Temple and Schur bounds for Mn₃ as a triangle

All 3 sites are Mn³⁺ (s = 2). H = Σ J Sᵢ·Sⱼ over 3 bonds (model values, cm⁻¹):
J = 25 on 1–3
J = 24 on 2–3
J = 20 on 1–2
Bound E(S), the lowest energy of total spin S, and find the ground state's spin.

Bounds are rounded outwards (lower ones down, upper ones up), and the terms of Schur's sum are rounded up. Errors and differences come from the printed numbers.

With S(…) summing spins, H is H₀ = 20 S₁·S₂ + 24 S(1,2)·S₃ plus V = S₁·S₃. If S(1,2) has spin a, H₀ has Kambe's levels ε = −2 a(a+1) + 12 S(S+1) − 192. Also S₁·S₃ ≥ −2×(2 + 1) = −6.

By Weyl, a sector's nth level is at least its nth ε − 6; ρ is this bound for n = 2. Its first Kambe state has ⟨H⟩ = η ≥ E, where each bond of V adds J × projection factors × the dot product of the groups it joins. V's squared elements w to other states follow from 6j symbols, and only nonzero ones are listed. Temple gives E ≥ η − Σw/(ρ − η) if η < ρ. The Schur complement gives E ≥ L if L < ρ and Σ w/(ε − 6 − L) ≤ η − L.

S = 1, 3 multiplets: a = 3 at ε = −192, 2 at −180, 1 at −172.
  η = −192 + 1×(1/2)×(−8) = −196, and ρ = −186.
  To a = 2 at −180: w = 8/5 = 1.6
  Temple: E ≥ −196 − 1.6/10 ≥ −196.160.
  Schur: L = −196.158 works, as 1.6/10.158 ≤ 0.1576 ≤ 0.158.

S = 0, 1 multiplet: a = 2 at ε = −204.
  η = −204 + 1×(1/2)×(−6) = −207, which is E.

Diagonalization certifies −196.11870 ≤ E(1) ≤ −196.11869. Errors from that upper end, relative to η − E ≈ −196 + 196.11869 = 0.11869, with Schur and Ritz keeping the lowest Kambe states exactly:
  Weyl: ≥ −198 (1585%)
  Temple: ≥ −196.160 (35%)
  1 state: ≥ −196.158 (33%), ≤ −196 (100%)
  2 states: ≥ −196.11901 (0.27%), ≤ −196.1174 (1.1%)
Second-order perturbation theory, −196 − 1.6/12 ≈ −196.133, is too low by 12% of η − E.

For other spins Weyl gives E(2) ≥ −166 from a = 4, E(3) ≥ −94 from a = 4, E(4) ≥ 2 from a = 4, and no less for the rest. So S = 0 is lowest, by between −196.1187 + 207 = 10.8813 and −196.11869 + 207 = 10.88131 cm⁻¹.